The 1sσ level of PN²¹⁺ at R = 0.15 bohr

An electron in ℝ³ has H = −½Δ − 15/r_A − 7/r_B in atomic units, with A and B fixed 0.15 apart. In ξ = (r_A+r_B)/0.15 and η = (r_B−r_A)/0.15, 1sσ has axial angular momentum m = 0, no node in ξ and no node in η. We enclose the 1sσ eigenvalue E.

Bounds are rounded outwards (lower ones down, upper ones up). Gaps and percentages come from the printed numbers, unless stated otherwise.

At R = 0 the level is the 1s state of charge 22, at −242. At large R, 1sσ becomes A's n = 1 parabolic state with n₁ = 0, n₂ = 0, at −225/2. The multipole series −225/2 − 7/R estimates −159.2, without proof.

With E = −(800/9)p², 2r_Ar_B(H−E) splits into
X = −∂(ξ²−1)∂ + p²(ξ²−1) − 3.3ξ on ξ > 1 and Y = −∂(1−η²)∂ + p²(1−η²) − 1.2η on |η| < 1.
Let α be X's lowest eigenvalue, and β Y's lowest. Both grow with p, and they cancel at the p of 1sσ. So any p and λ with α ≥ λ ≥ −β prove E ≥ −(800/9)p², and the reverse inequalities prove the reverse.

For a lower bound take p = 1.35 and λ = −0.835, and put ν = 3.3/2p = 11/9 and x = 2.7(ξ−1). Expand in Laguerre functions, f = e^(−x/2) Σ cₖLₖ(x). X is the diagonal 5.4(k+1/2) − ν(ν−1) − 3.3, plus D†D with D = x d/dx + x/2 − 2/9. D†D is a sum of squares that link neighbouring k. Dropping the squares that reach k ≥ 2 can only lower X + 0.835. It leaves a diagonal tail ≥ 10.7 and this form, exact in the proof and rounded here:
−0.03660c₀² + 5.363c₁² + (0.2222c₀ + c₁)².
Gaussian elimination, here and below on the exact form, gives the pivots 0.0128 (c₀), 2.50 (c₁). Each negative one counts an eigenvalue under λ, and with no negative pivot, α ≥ −0.835.

On series Σ (2l+1)uₗPₗ(η) of Legendre polynomials, Y − 0.835 has the form Σ [(2l+1)(l²+l−2.035)uₗ² + 1.2(l+1)(uₗ−uₗ₊₁)² + 1.8225(l+1)(l+2)(uₗ−uₗ₊₂)²/(2l+3)]. Dropping the squares that reach l ≥ 4 leaves a tail ≥ 17.965 and this symmetric 4×4 band matrix:
l | diagonal | to l+1 | to l+2 | pivot
0 | 0.38 | −1.2 | −1.215 | 0.380
1 | 5.682 | −2.4 | −2.187 | 1.89
2 | 27.04 | −3.6 | – | 2.60
3 | 75.54 | – | – | 28.1
With no negative pivot, β ≥ 0.835 and E ≥ −(800/9)(1.35)² ≥ −162.0.

For an upper bound keep every square, but set the coefficients with k ≥ 2 or l ≥ 4 to zero, which can only raise α and β. At p = 1.34, λ = −0.85 and ν = 165/134, X + 0.85 gives
−0.05486c₀² + 5.305c₁² + (0.2313c₀ + c₁)² + (−0.7687c₁)²,
which is about −0.0014 at (c₀, c₁) = (1, 0), so α < −0.85. Y − 0.85 gives Σ [(2l+1)(l²+l−2.05)uₗ² + 1.2(l+1)(uₗ−uₗ₊₁)² + 1.7956(l+1)(l+2)(uₗ−uₗ₊₂)²/(2l+3)], which is about −0.0017 at (u₀, u₁, u₂, u₃) = (13, 3, 1, 0). So β < 0.85 and E < −159.6.

Keeping N Laguerre and L Legendre terms, and tuning p, gives these bounds on E. The spreads are the distances between the two bounds on α, and on β, at the true p.
N | L | α spread | β spread | lower | upper | gap/(−E) | time
0 | 0 | – | – | −415 | none | – | 6 ms
2 | 2 | 0.0007 | 1 | −280 | −156 | 77% | 7 ms
2 | 4 | 0.0007 | 0.01 | −161.52 | −160.86 | 0.41% | 6 ms
2 | 6 | 0.0007 | 7×10⁻⁶ | −160.917 | −160.878 | 0.024% | 7 ms
3 | 6 | 3×10⁻⁵ | 7×10⁻⁶ | −160.8883 | −160.8861 | 0.0014% | 6 ms
4 | 8 | 2×10⁻⁶ | 1×10⁻⁹ | −160.88673 | −160.88659 | 8.7×10⁻⁵% | 7 ms
5 | 8 | 3×10⁻⁷ | 1×10⁻⁹ | −160.886642 | −160.886626 | 9.9×10⁻⁶% | 7 ms
The first row, with no squares, solves 2p + 1.65/p − 2.7225/p² = 4.5. With long cuts but one whole group of squares omitted, the bound is −268 without p²(1−η²) (67% too low), −211 without 1.2(1−η) (31% too low) and −163.1 without D†D (1.4% too low). The estimate −159.2 was 1.0% too high.

Uncertified, the eigenfunctions of X and Y for 1sσ have ⟨ξ⟩ = 1.397, ⟨ξ²⟩ = 2.107, ⟨η⟩ = 0.457 and ⟨η²⟩ = 0.448. So ⟨1/r_A⟩ = (40/3)(1.397 + 0.457)/(2.107 − 0.448) = 14.9, ⟨1/r_B⟩ = (40/3)(1.397 − 0.457)/(2.107 − 0.448) = 7.55. Their unrounded values give ⟨−½Δ⟩ = 115 and, by the virial theorem, dE/dR = 303.

Changing B's charge at R = 0.15, cuts that reach a gap of 0.01% before rounding give:
Z_B | p | N | L | E
0 | 1.1 | 1 | 6 | [−112.51, −112.49]
1.75 | 1.2 | 2 | 6 | [−123.93, −123.91]
3.5 | 1.2 | 3 | 6 | [−135.74, −135.73]
5.25 | 1.3 | 3 | 6 | [−148.02, −148.01]
7 | 1.3 | 3 | 6 | [−160.89, −160.88]
8.75 | 1.4 | 3 | 5 | [−174.55, −174.52]
10.5 | 1.5 | 3 | 5 | [−189.23, −189.21]
The lowest m = 0 level is concave in Z_B, with slope −⟨1/r_B⟩, so the chords beside 7 prove 7.34 ≤ ⟨1/r_B⟩ ≤ 7.82.